The best order of 7 unequal ions on a ring

7 classical particles move on a circle of radius 1: 2 of kind A (charge q = 2), 4 of kind B (charge q = 3) and 1 of kind C (charge q = 9). A pair at chord distance r adds qq′/r. Find the order in the ground state, and enclose its energy E₀.

Bounds, including the cost of other orders, are rounded outwards (lower ones down, upper ones up), and the closest rival's energy down and its slack up. Percentages come from the printed bounds.

Clusters first. Each pair is best off diametrically opposite, which gives AA 1 × 2, AB 8 × 3, AC 2 × 9, BB 6 × 4.5, BC 4 × 13.5. So E₀ ≥ 125. The sum of a triple's three such pair energies has the minimum (certified as below) AAB 9.206 (×4), AAC 22.265 (×1), ABB 12.079 (×12), ABC 28.524 (×8), BBB 15.588 (×4), BBC 35.587 (×6). Each pair lies in 5 triples, and dividing the total by 5 gives E₀ ≥ 141.62. The 35 clusters of 4, divided by 10, give 154.86. The 21 clusters of 5, divided by 10, give 165.94.

In a fixed cyclic order a pair's angle θ stays between 0 and 2π, and with r = 2 sin(θ/2) its energy has a second derivative of at least (1/8)qq′. Under shifts δ with Σqδ = 0, the pairs' Taylor terms ½ × (1/8)qq′(δ − δ′)² add up to (25/16)Σqδ², as Σq = 25. So trial angles with net torques G (per radian) bound their whole order by E ≥ E_trial − Σ (4/25)G²/q. Take ABBBBAC at 0, 43, 90, 137, 185, 228, 294 degrees. For each later particle, a row gives the distance, the pair energy and the torque on that particle, each calculated from the angles.
A₁ | 0.733, 8.1855, 10.39 | 1.414, 4.2426, 2.121 | 1.861, 3.2244, 0.635 | 1.998, 3.0029, −0.066 | 1.827, 2.1893, −0.487 | 1.089, 16.5247, −12.723
B₂ | 0.797, 11.2853, 12.977 | 1.463, 6.153, 2.869 | 1.891, 4.7593, 0.819 | 1.998, 3.0029, −0.066 | 1.628, 16.5824, −5.914
B₃ | 0.797, 11.2853, 12.977 | 1.475, 6.1035, 2.796 | 1.867, 3.2134, 0.617 | 1.956, 13.8016, −1.467
B₄ | 0.813, 11.0637, 12.425 | 1.427, 4.2061, 2.067 | 1.96, 13.7766, 1.401
B₅ | 0.733, 8.1855, 10.39 | 1.628, 16.5824, 5.914
A₆ | 1.089, 16.5247, 12.723
particle | G | slack
A₁ | 0.13 | 0.00135
B₂ | −0.295 | 0.00464
B₃ | 0.175 | 0.00163
B₄ | 0.588 | 0.0184
B₅ | −0.33 | 0.00581
A₆ | −0.202 | 0.00326
C₇ | −0.066 | 7.74×10⁻⁵
The rows' pair energies sum to 37.3694 + 41.7829 + 34.4038 + 29.0464 + 24.7679 + 16.5247. The minimum for ABBBBAC is therefore in [183.859, 183.896].

trial for ABBBBAC | lower | upper | gap/E₀
equal spacing | 156 | 188 | 17%
equilibrium rounded to 5° | 182.4 | 184.1 | 0.92%
equilibrium rounded to 1° | 183.859 | 183.896 | 0.020%
equilibrium rounded to 0.1° | 183.89012 | 183.89085 | 0.00040%
Measured from the final upper bound, the cluster bounds leave 32%, 23%, 16% and 9.8%.

The closest rival, ABBBABC, taken at 0, 42.8, 90.1, 137.1, 178.4, 220.5, 293.8, has the torques −0.023, 0.043, 0.03, −0.046, −0.037, 0.049, −0.017, so it can't go below its energy less its slack, 184.056 − 0.001 = 184.055. Certifying all 9 orders (up to rotation and reflection) at their equilibria, in interval arithmetic, took 0.01 s.
rank | order | spacings, each to the nearest degree | E, at least
1 | ABBBBAC | 43, 47, 47, 47, 43, 66, 66 | 183.89078
2 | ABBBABC | 43, 47, 47, 41, 42, 73, 66 | 184.056
3 | AABBBBC | 37, 41, 47, 47, 49, 74, 66 | 184.079
4 | ABBABBC | 43, 47, 41, 41, 48, 74, 66 | 184.092
5 | ABABBBC | 43, 41, 41, 47, 48, 74, 66 | 184.093
6 | ABBABCB | 41, 47, 41, 42, 73, 73, 42 | 184.223
7 | ABABBCB | 41, 41, 41, 48, 74, 73, 42 | 184.265
8 | AABBBCB | 35, 41, 47, 48, 74, 73, 42 | 184.303
9 | AABBCBB | 35, 41, 48, 74, 74, 48, 41 | 184.343
The first equilibrium's energy is at most 183.89079. So 183.89078 ≤ E₀ ≤ 183.89079, and the ground state is ABBBBAC. Any inequivalent order costs at least 0.16 more, about 0.087% of E₀.